Order of two Bloch levels at M in a hexagonal lattice with space group P31c

A particle in the infinite continuum has H = −∇² + V, with

V = 0.2 C₁ + 0.1 C₂
C₁ = [sin x − sin y − sin(x − y)] cos z
C₂ = sin(2x − y + 2z) − sin(x − 2y − 2z) − sin(x + y − 2z)

The coordinates are the phases bᵢ·r of the cell's reciprocal basis, so ∇² = ∂x² + ∂x∂y + ∂y² + 0.25∂z², with energies in units of ħ²b₁²/2m. Reciprocal vectors G = (h, j, l) have integer entries, and |G|² = h² + hj + j² + 0.25l².

At Bloch vector k = (1/2, 0, 0), sector A is even under (x, y, z) → (−x, −x + y, z + π). Sector B is odd under (−x, −x + y, z + π). Bound their lowest levels, E_A and E_B, and Δ = E_B − E_A.

Bounds are rounded outwards (lower ones down, upper ones up), and each term in a sum's upper bound is rounded up. Percentages, and bounds on Δ for this V, come from the printed numbers.

Term by term V ≥ −(0.2×3 + 0.1×3) = −0.9, and subdividing the cell proves V ≥ v = −0.711.

Sector A has symmetrized waves of kinetic energy 0.25, 0.5, 0.5, …, of which eight are needed.

function | kinetic energy t | mean square
f₁ = cos(x/2) | 0.25 | 1/2
f₂ = sin(x/2) cos z | 0.5 | 1/4
f₃ = sin(3x/2 − y + z) + sin(x/2 + y − z) | 2 | 1
f₄ = sin(3x/2 − y − z) + sin(x/2 + y + z) | 2 | 1
f₅ = sin(3x/2) cos z | 2.5 | 1/4
f₆ = sin(3x/2 − y + 2z) − sin(x/2 + y − 2z) | 2.75 | 1
f₇ = sin(3x/2 − 2y − 2z) + sin(x/2 − 2y − 2z) | 4.25 | 1
f₈ = sin(5x/2 − y + 2z) − sin(3x/2 + y − 2z) | 5.75 | 1

C₁f₁ = (1/2) f₂ − (1/4) f₃ − (1/4) f₄ + (1/2) f₅
C₂f₁ = (1/2) f₆ − (1/2) f₇ + (1/2) f₈
Vf₁ = 0.1 f₂ − 0.05 f₃ − 0.05 f₄ + 0.1 f₅ + 0.05 f₆ − 0.05 f₇ + 0.05 f₈

So f₁ has energy θ = 0.25, and squared couplings (after normalization) w₂ = 0.1²/2 = 0.005, w₃ = 0.05²×2 = 0.005, w₄ = 0.05²×2 = 0.005, w₅ = 0.1²/2 = 0.005, w₆ = 0.05²×2 = 0.005, w₇ = 0.05²×2 = 0.005 and w₈ = 0.05²×2 = 0.005. W = V − v is nonnegative with mean 0.711 in f₁, so Cauchy–Schwarz gives W ≥ |Wf₁⟩⟨Wf₁|/⟨f₁, Wf₁⟩ (Aronszajn). This rank-one term lifts the lowest level of −∇² + v from −0.461 to at least E, for any E between that and the next level, −0.211, at which Σ w/(t + v − E) ≤ 0.711²/(E + 0.461) − 0.711. At E = −0.22 the left side is 0.005/0.009 + 0.01/1.509 + 0.005/2.009 + 0.005/2.259 + 0.005/3.759 + 0.005/5.259 ≤ 0.556 + 0.007 + 0.003 + 0.003 + 0.002 + 0.001 = 0.572 and the right is at least 1.386, so E_A ≥ −0.22. V averages 0 in f₂, so f₁ + u f₂ has energy (0.25 + 0.1 u + 0.25 u²)/(1 + 0.5 u²), and u = −0.37 gives E_A ≤ 0.24.

Sector B starts at t = 0.25, 0.5, 0.5, …, of which ten are needed.

function | t | mean square
g₁ = sin(x/2) | 0.25 | 1/2
g₂ = cos(x/2) cos z | 0.5 | 1/4
g₃ = cos(x/2 − y + z) | 1 | 1/2
g₄ = cos(x/2 − y − z) | 1 | 1/2
g₅ = cos(3x/2 − y + z) + cos(x/2 + y − z) | 2 | 1
g₆ = cos(3x/2 − y − z) + cos(x/2 + y + z) | 2 | 1
g₇ = cos(3x/2) cos z | 2.5 | 1/4
g₈ = cos(3x/2 − y + 2z) − cos(x/2 + y − 2z) | 2.75 | 1
g₉ = cos(3x/2 − 2y − 2z) − cos(x/2 − 2y − 2z) | 4.25 | 1
g₁₀ = cos(5x/2 − y + 2z) − cos(3x/2 + y − 2z) | 5.75 | 1

C₁g₁ = (1/2) g₂ − (1/2) g₃ − (1/2) g₄ + (1/4) g₅ + (1/4) g₆ − (1/2) g₇
C₂g₁ = (1/2) g₈ + (1/2) g₉ − (1/2) g₁₀
Vg₁ = 0.1 g₂ − 0.1 g₃ − 0.1 g₄ + 0.05 g₅ + 0.05 g₆ − 0.1 g₇ + 0.05 g₈ + 0.05 g₉ − 0.05 g₁₀

Here θ = 0.25, and w₂ = 0.1²/2 = 0.005, w₃ = 0.1² = 0.01, w₄ = 0.1² = 0.01, w₅ = 0.05²×2 = 0.005, w₆ = 0.05²×2 = 0.005, w₇ = 0.1²/2 = 0.005, w₈ = 0.05²×2 = 0.005, w₉ = 0.05²×2 = 0.005 and w₁₀ = 0.05²×2 = 0.005. Now W has mean 0.711, and E = −0.22 lies between −0.461 and −0.211. The sum is 0.005/0.009 + 0.02/0.509 + 0.01/1.509 + 0.005/2.009 + 0.005/2.259 + 0.005/3.759 + 0.005/5.259 ≤ 0.556 + 0.040 + 0.007 + 0.003 + 0.003 + 0.002 + 0.001 = 0.612, against 0.711²/0.241 − 0.711 ≥ 1.386, so E_B ≥ −0.22. V averages 0 in g₂, so g₁ + u g₂ has energy (0.25 + 0.1 u + 0.25 u²)/(1 + 0.5 u²), and u = −0.37 gives E_B ≤ 0.24.

So far −0.46 ≤ Δ ≤ 0.46, which leaves the order open. Now let P project on a sector's n functions of least kinetic energy, listed above or not. Ritz's upper bound ignores the rest. Schur's lower bound keeps the couplings to them, but lowers V to −0.711 among them. Aronszajn's lowers W = V + 0.711 ≥ 0 to WP(PWP)⁻¹PW, and also bounds the second level, which Temple's inequality needs.

sector | n | Ritz (upper) | Schur | Aronszajn | Temple | (upper − best lower)/splitting | time
A | 1 | 0.25 | −0.23 | −0.22 | no bound | 2268% | 4 ms
A | 3 | 0.24 | −0.01 | 0.02 | no bound | 1062% | 4 ms
A | 7 | 0.229 | 0.206 | 0.207 | 0.052 | 106% | 5 ms
A | 17 | 0.2207 | 0.2116 | 0.2118 | 0.1192 | 43% | 7 ms
A | 38 | 0.2161 | 0.2135 | 0.2135 | 0.1688 | 13% | 10 ms
A | 85 | 0.213955 | 0.213890 | 0.213891 | 0.212058 | 0.31% | 26 ms
A | 177 | 0.2138983 | 0.2138966 | 0.2138966 | 0.2138153 | 0.0082% | 0.1 s
B | 1 | 0.25 | −0.23 | −0.22 | no bound | 2268% | 4 ms
B | 3 | 0.24 | 0.10 | 0.12 | −0.63 | 579% | 4 ms
B | 7 | 0.208 | 0.185 | 0.186 | 0.076 | 106% | 5 ms
B | 16 | 0.2003 | 0.1910 | 0.1913 | 0.1240 | 43% | 7 ms
B | 36 | 0.1955 | 0.1927 | 0.1928 | 0.1586 | 13% | 11 ms
B | 83 | 0.193241 | 0.193164 | 0.193165 | 0.191513 | 0.37% | 31 ms
B | 173 | 0.1931729 | 0.1931713 | 0.1931713 | 0.1931123 | 0.0077% | 0.1 s

Hence −0.0207270 ≤ Δ ≤ −0.0207237, and B is lower. The table's percentages take the splitting as 0.02072535. Among all the levels at this k (uncertified), E_A is band 2 and E_B is band 1.

First-order perturbation theory gives Δ = 0, missing the splitting. Second order gives 0.25 − 0.005/0.25 − 0.01/1.75 − 0.005/2.25 − 0.005/2.5 − 0.005/4 − 0.005/5.5 ≈ 0.21790 for A, which is provably too high, by about 19% of |Δ|. For B it gives 0.25 − 0.005/0.25 − 0.02/0.75 − 0.01/1.75 − 0.005/2.25 − 0.005/2.5 − 0.005/4 − 0.005/5.5 ≈ 0.19124, which is provably too low, by about 9.3% of |Δ|.

With λV in place of V, the two unrounded second-order sums predict Δ ≈ −0.02667 λ².

λ | predicted | certified Δ
−1 | −0.0267 | [−0.0208, −0.0207]
0.25 | −0.00167 | [−0.00165, −0.00164]
0.5 | −0.00667 | [−0.00628, −0.00627]
1 | −0.0267 | [−0.0208, −0.0207]
2 | −0.107 | [−0.0359, −0.0357]
4 | −0.427 | [−0.0154, −0.0137]